Squares of differential operators for a position-dependent mass

(a) On the line, with p = −i d/dx, let H = 2px²p + p² + 3x⁴ + 3x. Enclose E₀, the infimum of ⟨H⟩.
(b) As in (a), with H = 3px²p + p² + 3x⁴ + 3x.
(c) As in (a), with H = 4px²p + p² + 3x⁴ + 3x.

Bounds are rounded outwards (lower ones down, upper ones up). Gaps and percentages come from the rounded numbers as printed.

(a) H is real, so take ψ real. Products are reduced by parts: ∫fψψ′ = −½∫f′ψ².

The squares
  3‖x²ψ − (5/18)ψ′ − (1/3)ψ‖² = ⟨(25/108)p² + 3x⁴ − 2x² + (5/3)x + 1/3⟩
  2‖xψ′‖² = ⟨2px²p⟩
  (83/108)‖ψ′ + (126/83)xψ + (42/83)ψ‖² = ⟨(83/108)p² + (147/83)x² + (98/83)x − 161/166⟩
  (19/83)‖xψ + (1/3)ψ‖² = ⟨(19/83)x² + (38/249)x + 19/747⟩
add up to ⟨H − 11/18⟩, so E₀ ≥ 11/18 > 0.611.

Mixing xψ′ into the squares does better:
  3‖x²ψ + (4/5)xψ′ − (1/30)ψ′ + (2/15)ψ‖² = ⟨(48/25)px²p − (4/25)pxp + (1/300)p² + 3x⁴ − (32/5)x² + (1/5)x − 4/15⟩
  (2/25)‖xψ′ + ψ′ + ψ‖² = ⟨(2/25)px²p + (4/25)pxp + (2/25)p²⟩
  (11/12)‖ψ′ + (144/55)xψ + (32/55)ψ‖² = ⟨(11/12)p² + (1728/275)x² + (768/275)x − 1724/825⟩
  (32/275)‖xψ + (1/32)ψ‖² = ⟨(32/275)x² + (2/275)x + 1/8800⟩
These add up to ⟨H − 377/160⟩, so E₀ ≥ 377/160 > 2.356.

The state e^(−(x + 1/4)²) has ⟨px²p⟩ = 13/16, ⟨p²⟩ = 1, ⟨x⁴⟩ = 73/256 and ⟨x⟩ = −1/4, so E₀ ≤ 13/8 + 1 + 219/256 − 3/4 = 699/256 < 2.731.

So 2.356 ≤ E₀ ≤ 2.731, a gap of 12% of the height above the least value of H's Weyl symbol (3.07). Numerically (uncertified) E₀ ≈ 2.6482. On the same scale the lower bounds 0.611 and 2.356 miss it by 66% and 9.5%, and the upper by 2.7%.

(b) The squares
  3‖x²ψ − (1/4)ψ′ − (1/3)ψ‖² = ⟨(3/16)p² + 3x⁴ − 2x² + (3/2)x + 1/3⟩
  3‖xψ′‖² = ⟨3px²p⟩
  (13/16)‖ψ′ + (20/13)xψ + (8/13)ψ‖² = ⟨(13/16)p² + (25/13)x² + (20/13)x − 49/52⟩
  (1/13)‖xψ − (1/4)ψ‖² = ⟨(1/13)x² − (1/26)x + 1/208⟩
add up to ⟨H − 29/48⟩, so E₀ ≥ 29/48 > 0.60.

Mixing xψ′ into the squares does better:
  3‖x²ψ + (35/36)xψ′ + (1/36)ψ′ + (1/4)ψ‖² = ⟨(1225/432)px²p + (35/216)pxp + (1/432)p² + 3x⁴ − (29/4)x² − (1/6)x − 13/24⟩
  (71/432)‖xψ′ − (35/71)ψ′ − (108/71)xψ + (9/71)ψ‖² = ⟨(71/432)px²p − (35/216)pxp + (1225/30672)p² + (27/71)x² + (31/71)x − 241/1704⟩
  (68/71)‖ψ′ + (2167/816)xψ + (139/272)ψ‖² = ⟨(68/71)p² + (4695889/695232)x² + (301213/115872)x − 531461/231744⟩
  (1129/9792)‖xψ + (639/1129)ψ‖² = ⟨(1129/9792)x² + (71/544)x + 45369/1228352⟩
These add up to ⟨H − 9956/3387⟩, so E₀ ≥ 9956/3387 > 2.93.

The state e^(−(x + 1/4)²) has ⟨px²p⟩ = 13/16, ⟨p²⟩ = 1, ⟨x⁴⟩ = 73/256 and ⟨x⟩ = −1/4, so E₀ ≤ 39/16 + 1 + 219/256 − 3/4 = 907/256 < 3.55.

So 2.93 ≤ E₀ ≤ 3.55, a gap of 19% of the height above the least value of H's Weyl symbol (3.26). Numerically (uncertified) E₀ ≈ 3.339. On the same scale the lower bounds 0.60 and 2.93 miss it by 84% and 13%, and the upper by 6.5%.

(c) The squares
  3‖x²ψ − (1/4)ψ′ − (1/3)ψ‖² = ⟨(3/16)p² + 3x⁴ − 2x² + (3/2)x + 1/3⟩
  4‖xψ′‖² = ⟨4px²p⟩
  (13/16)‖ψ′ + (20/13)xψ + (8/13)ψ‖² = ⟨(13/16)p² + (25/13)x² + (20/13)x − 49/52⟩
  (1/13)‖xψ − (1/4)ψ‖² = ⟨(1/13)x² − (1/26)x + 1/208⟩
add up to ⟨H − 29/48⟩, so E₀ ≥ 29/48 > 0.60.

Mixing xψ′ into the squares does better:
  3‖x²ψ + (23/20)xψ′ + (1/20)ψ′ + (7/20)ψ‖² = ⟨(1587/400)px²p + (69/200)pxp + (3/400)p² + 3x⁴ − (33/4)x² − (3/10)x − 21/25⟩
  (13/400)‖xψ′ − (69/13)ψ′ − (200/13)xψ − (23/13)ψ‖² = ⟨(13/400)px²p − (69/200)pxp + (4761/5200)p² + (100/13)x² + (36/13)x − 3243/1300⟩
  (1/13)‖ψ′ + (51/20)xψ + (6/5)ψ‖² = ⟨(1/13)p² + (2601/5200)x² + (153/325)x − 111/1300⟩
  (23/400)‖xψ + (12/23)ψ‖² = ⟨(23/400)x² + (3/50)x + 9/575⟩
These add up to ⟨H − 783/230⟩, so E₀ ≥ 783/230 > 3.40.

The state e^(−(x + 1/4)²) has ⟨px²p⟩ = 13/16, ⟨p²⟩ = 1, ⟨x⁴⟩ = 73/256 and ⟨x⟩ = −1/4, so E₀ ≤ 13/4 + 1 + 219/256 − 3/4 = 1115/256 < 4.36.

So 3.40 ≤ E₀ ≤ 4.36, a gap of 28% of the height above the least value of H's Weyl symbol (3.41). Numerically (uncertified) E₀ ≈ 3.989. On the same scale the lower bounds 0.60 and 3.40 miss it by 99% and 17%, and the upper by 11%.